Interstitial ordering on the fcc lattice, with V₁, V₂, V₃, W₁ and W₂

The infinite fcc lattice consists of the integer points (x, y, z) with x + y + z even, with metric R² = x² + y² + z². Each site has an occupation n = 0 or 1, and H = Σ V nᵢnⱼ + Σ W nᵢnⱼnₖ, counting each pair once, with couplings labelled by symmetry class. The particles model guest atoms in the octahedral holes of an fcc host, ignoring any lower symmetry of the host. W₁ acts on every image of the equilateral triangle (0,0,0), (1,1,0), (1,0,1) (8 per site). W₂ acts on every image of the right triangle (0,0,0), (2,0,0), (1,1,0) (12 per site).

class | R² | example | pairs per site
1 | 2 | (0,0,0) to (1,1,0) | 6
2 | 4 | (0,0,0) to (2,0,0) | 3
3 | 6 | (0,0,0) to (2,1,1) | 12

Bound the least energy per site E₀ at each filling θ from 0 to 1, for (V₁, V₂, V₃, W₁, W₂) = (5, −3, −1, 2, 1) and (5, 2, 2, 2, −2).

With spatial averages θ = ⟨n⟩, P = ⟨nᵢnⱼ⟩ and T = ⟨nᵢnⱼnₖ⟩, the energy per site is E = 6V₁P₁ + 3V₂P₂ + 12V₃P₃ + 8W₁T₁ + 12W₂T₂. An inequality that holds in every state of a small cluster can be averaged over all the cluster's symmetry images. That makes it a linear constraint on these moments in any configuration, periodic or not. Below, a, b, c, … are the values on a cluster's sites, in order, and brackets give the classes of their pairs. Coexisting domains of two structures attain the chord between their points (θ, E). Kanamori's method proves a chord to be E₀ by writing E minus the chord as a sum of nonnegative terms.

For (5, −3, −1, 2, 1), E = 30P₁ − 9P₂ − 12P₃ + 16T₁ + 12T₂. A search of periodic cells suggests these structures, with moments (θ, P₁, P₂, P₃, T₁, T₂):
I: the empty lattice; (0, 0, 0, 0, 0, 0); E = 0
II: particles only where 2x + z ≡ 0 mod 4 (4-site cell); (1/4, 0, 1/6, 1/12, 0, 0); E = −5/2
III: particles only where 2x + z ≡ 0, 1 mod 4 (4-site cell); (1/2, 1/6, 1/3, 1/3, 0, 1/12); E = −1
IV: vacancies only where 2x + z ≡ 0 mod 4 (4-site cell); (3/4, 1/2, 2/3, 7/12, 1/4, 5/12); E = 11
V: vacancies only where 3x + 5y − z ≡ 0 mod 12 (6-site cell); (5/6, 2/3, 2/3, 13/18, 1/2, 1/2); E = 58/3
VI: the full lattice; (1, 1, 1, 1, 1, 1); E = 37

On the right triangle a (0,0,0), b (2,0,0), c (0,1,1) [ac in class 1; ab in 2; bc in 3], the integer N = a−b+c has ⟨N⟩ = θ and ⟨N²⟩ = 3θ + 2P₁ − 2P₂ − 2P₃, so N(N−1) ≥ 0 gives L₁ = θ + P₁ − P₂ − P₃ ≥ 0.
On the tetrahedron a (0,−1,−1), b (2,0,0), c (1,1,0), d (1,0,1) [bc, bd, cd in 1; ab, ac, ad in 3], N = b+c+d−a has ⟨N⟩ = 2θ and ⟨N²⟩ = 4θ + 6P₁ − 6P₃, so N(N−1) ≥ 0 gives L₂ = θ + 3P₁ − 3P₃ ≥ 0.
Chord I–II is exact, as E + 10θ = 9L₁ + L₂ + 18P₁ + 16T₁ + 12T₂ ≥ 0.
On the regular tetrahedron a (0,0,0), b (1,1,0), c (1,0,1), d (0,1,1) [all pairs in class 1], N = a+b+c+d has ⟨N⟩ = 4θ and ⟨N²⟩ = 4θ + 12P₁, so (N−1)(N−2) ≥ 0 gives L₃ = 1 − 4θ + 6P₁ ≥ 0.
On a (1,−1,0), b (0,0,0), c (2,0,0), d (1,1,0), e (0,1,1), add these lines, whose means follow the arrows:
  a + c → 2θ
  be + de − (ab + cd) → 0, in class 1
  −(ad + bc) → −2P₂
  −(ae + ce) → −2P₃
  −bde → −T₁
  abc + abd + acd + bcd → 4T₂
Over 2⁵ states the least sum is 0, so L₄ = 2θ − 2P₂ − 2P₃ − T₁ + 4T₂ ≥ 0.
Chord II–III is exact, as E − (6θ − 4) = 3L₁ + L₂ + 4L₃ + 3L₄ + 19T₁ ≥ 0.
On (0,0,0), (1,1,0), (1,0,1) [all pairs in class 1; abc in T₁], L₅ = ⟨(1−a)(1−b)(1−c)⟩ = 1 − 3θ + 3P₁ − T₁ ≥ 0.
On the sites of L₂, N = b+c+d−a has ⟨N⟩ = 2θ and ⟨N²⟩ = 4θ + 6P₁ − 6P₃, so (N−1)(N−2) ≥ 0 gives L₆ = 1 − θ + 3P₁ − 3P₃ ≥ 0.
On the regular tetrahedron a (0,0,0), b (1,1,0), c (1,0,1), d (0,1,1), add:
  a + b + c + d → 4θ
  −2(ab + ac + ad + bc + bd + cd) → −12P₁
  3(abc + abd + acd + bcd) → 12T₁
Over 2⁴ states the least sum is 0, so L₇ = θ − 3P₁ + 3T₁ ≥ 0.
On a (1,0,−1), b (1,−1,0), c (0,0,0), d (2,0,0), e (1,1,0), f (1,0,1), g (0,1,1), add:
  4(a + b + d) + 2(c + e + f) − 3g → 15θ
  6(cg + eg + fg) − (ce + cf + ef) − 4(ac + ae + bc + bf + de + df) → −9P₁
  −9(af + be + cd) → −27P₂
  −3(ag + bg + dg) → −9P₃
  ace + bcf + def − 3(ceg + cfg + efg) → −6T₁
  3(abe + abf + acd + acf + adf + aef + bcd + bce + bde + bef + cde + cdf) → 36T₂
Over 2⁷ states the least sum is −3, so L₈ = 1 + 5θ − 3P₁ − 9P₂ − 3P₃ − 2T₁ + 12T₂ ≥ 0.
Chord III–IV is exact, as E − (48θ − 25) = 21L₅ + 3L₆ + 13L₇ + L₈ ≥ 0.
On the sites of L₅, ⟨a(1−b)(1−c) + b(1−a)(1−c) + c(1−a)(1−b)⟩ = 3θ − 6P₁ + 3T₁, so L₉ = θ − 2P₁ + T₁ ≥ 0.
Chord IV–V is exact, as E − (100θ − 64) = 60L₅ + 3L₆ + L₈ + 78L₉ ≥ 0.
On (0,0,0), (2,0,0) [in class 2], L₁₀ = ⟨(1−a)(1−b)⟩ = 1 − 2θ + P₂ ≥ 0.
On (0,0,0), (2,0,0), (1,1,0) [ac, bc in 1; ab in 2; abc in T₂], ⟨a(1−b)(1−c) + b(1−a)(1−c)⟩ = 2θ − 2P₁ − 2P₂ + 2T₂, so L₁₁ = θ − P₁ − P₂ + T₂ ≥ 0.
Chord V–VI is exact, as E − (106θ − 69) = 62L₅ + 4L₆ + 78L₉ + 3L₁₀ + 12L₁₁ ≥ 0.

So at chemical potential μ the ground state has θ = 1/4 for −10 < μ < 6, θ = 1/2 for 6 < μ < 48, θ = 3/4 for 48 < μ < 100 and θ = 5/6 for 100 < μ < 106. A linear program at fixed θ also bounds E₀, starting from the range that the one-site moment leaves each term alone (Fréchet's inequalities). The table gives its bound at the θ of II, III, IV and V as larger clusters are admitted, and the worst gap there, relative to the 27/4 by which III beats a random arrangement with the same θ, which has E = 23/4.

θ | 1/4 | 1/2 | 3/4 | 5/6 | gap
each term alone (Fréchet) | −21/4 | −21/2 | 25/4 | 33/2 | 141%
plus L on ≤ 3 sites | −3 | −5/2 | 17/2 | 18 | 37%
plus L on ≤ 4 sites | −5/2 | −2 | 21/2 | 58/3 | 15%
plus L on ≤ 5 sites | −5/2 | −1 | 21/2 | 58/3 | 7.4%
plus L on ≤ 7 sites | −5/2 | −1 | 11 | 58/3 | 0

For (5, 2, 2, 2, −2), E = 30P₁ + 6P₂ + 24P₃ + 16T₁ − 24T₂. The candidates are:
I: θ = 0, E = 0
VII: particles only at (0,0,0), with periods (2,2,0), (2,0,2), (0,2,2) (8-site cell); (1/8, 0, 0, 0, 0, 0); E = 0
VIII: particles only where z ≡ 0 mod 3 (3-site cell); (1/3, 1/9, 2/9, 0, 0, 1/9); E = 2
IX: particles only where y ≡ 0 mod 2 (2-site cell); (1/2, 1/6, 1/2, 1/6, 0, 1/6); E = 8
X: vacancies only at (0,0,0), with periods (2,0,0), (0,2,0), (0,0,2) (4-site cell); (3/4, 1/2, 3/4, 1/2, 1/4, 1/2); E = 47/2
VI: θ = 1, E = 52

On (0,0,0), (2,0,0), (1,1,0) [ac, bc in class 1; abc in T₂], ⟨ac(1−b) + bc(1−a)⟩ = 2P₁ − 2T₂, so L₁₂ = P₁ − T₂ ≥ 0.
Chord I–VII is exact, as E = 24L₁₂ + 6P₁ + 6P₂ + 24P₃ + 16T₁ ≥ 0.
On the tetrahedron a (0,0,0), b (2,0,0), c (1,1,0), d (1,0,1) [ab in class 2; abc, abd in T₂; acd, bcd in T₁], ⟨2ab(1−c)(1−d) + acd(1−b) + bcd(1−a)⟩ = 2P₂ + 2T₁ − 4T₂, so L₁₃ = P₂ + T₁ − 2T₂ ≥ 0.
On a (1,0,−1), b (1,−1,0), c (0,0,0), d (2,0,0), e (1,1,0), f (0,−1,1), g (1,0,1), k (0,1,1), add:
  −4(a + b + c + d + e + f + g + k) → −32θ
  4(ab + ac + ad + ae + bc + bd + bf + bg + ce + cf + cg + ck + de + dg + eg + ek + fg + gk) → 72P₁
  4(ag + be + cd + fk) → 16P₂
  4(af + ak + bk + df + dk + ef) → 24P₃
  −(abc + ace + bdg + deg) − 2(cfg + cgk) − 4(bcf + bfg + cek + egk) → −24T₁
  −2(abg + acd + adg + aeg + bcd + cde) − 4(abe + acg + bce + bde + beg + cdg + cfk + fgk) → −44T₂
Over 2⁸ states the least sum is −4, so L₁₄ = 1 − 8θ + 18P₁ + 4P₂ + 6P₃ − 6T₁ − 11T₂ ≥ 0.
Chord VII–VIII is exact, as E − ((48/5)θ − 6/5) = (42/5)L₁₂ + (6/5)L₁₃ + (6/5)L₁₄ + (84/5)P₃ + 22T₁ ≥ 0.
On (1,2,−1), (0,0,0), (2,1,1) [all pairs in class 3], (a+b+c−1)(a+b+c−2) ≥ 0 gives L₁₅ = 1 − 3θ + 3P₃ ≥ 0.
On the regular octahedron a (1,0,−1), b (1,−1,0), c (0,0,0), d (2,0,0), e (1,1,0), f (1,0,1), add:
  −8(a + b + c + d + e + f) → −48θ
  8(ab + ac + ad + ae + bc + bd + bf + ce + cf + de + df + ef) → 96P₁
  8(af + be + cd) → 24P₂
  −(abc + abd + ace + ade + bcf + bdf + cef + def) → −8T₁
  −6(abe + abf + acd + acf + adf + aef + bcd + bce + bde + bef + cde + cdf) → −72T₂
Over 2⁶ states the least sum is −8, so L₁₆ = 1 − 6θ + 12P₁ + 3P₂ − T₁ − 9T₂ ≥ 0.
Chord VIII–IX is exact, as E − (36θ − 10) = 6L₁₂ + 8L₁₅ + 2L₁₆ + 18T₁ ≥ 0.
On the tetrahedron a (0,−1,−1), b (2,0,0), c (1,1,0), d (1,0,1) [ab, ac, ad in class 3; bcd in T₁], L₁₇ = ⟨abcd + b(1−a)(1−c)(1−d) + (1−a)(1−b)(1−d) + (1−a)(1−b)(1−c)⟩ = 2 − 5θ + 3P₃ + T₁ ≥ 0.
Chord IX–X is exact, as E − (62θ − 23) = 5L₅ + 5L₇ + 6L₁₂ + 2L₁₆ + 8L₁₇ ≥ 0.
On (0,0,0), (2,1,1) [in class 3], L₁₈ = ⟨(1−a)(1−b)⟩ = 1 − 2θ + P₃ ≥ 0.
Chord X–VI is exact, as E − (114θ − 62) = 6L₁ + 32L₅ + 36L₉ + 12L₁₃ + 30L₁₈ ≥ 0.
So θ = 1/8 for 0 < μ < 48/5, θ = 1/3 for 48/5 < μ < 36, θ = 1/2 for 36 < μ < 62 and θ = 3/4 for 62 < μ < 114.

The searches whose results were kept took 0.4 s, with candidate clusters and inequalities already listed.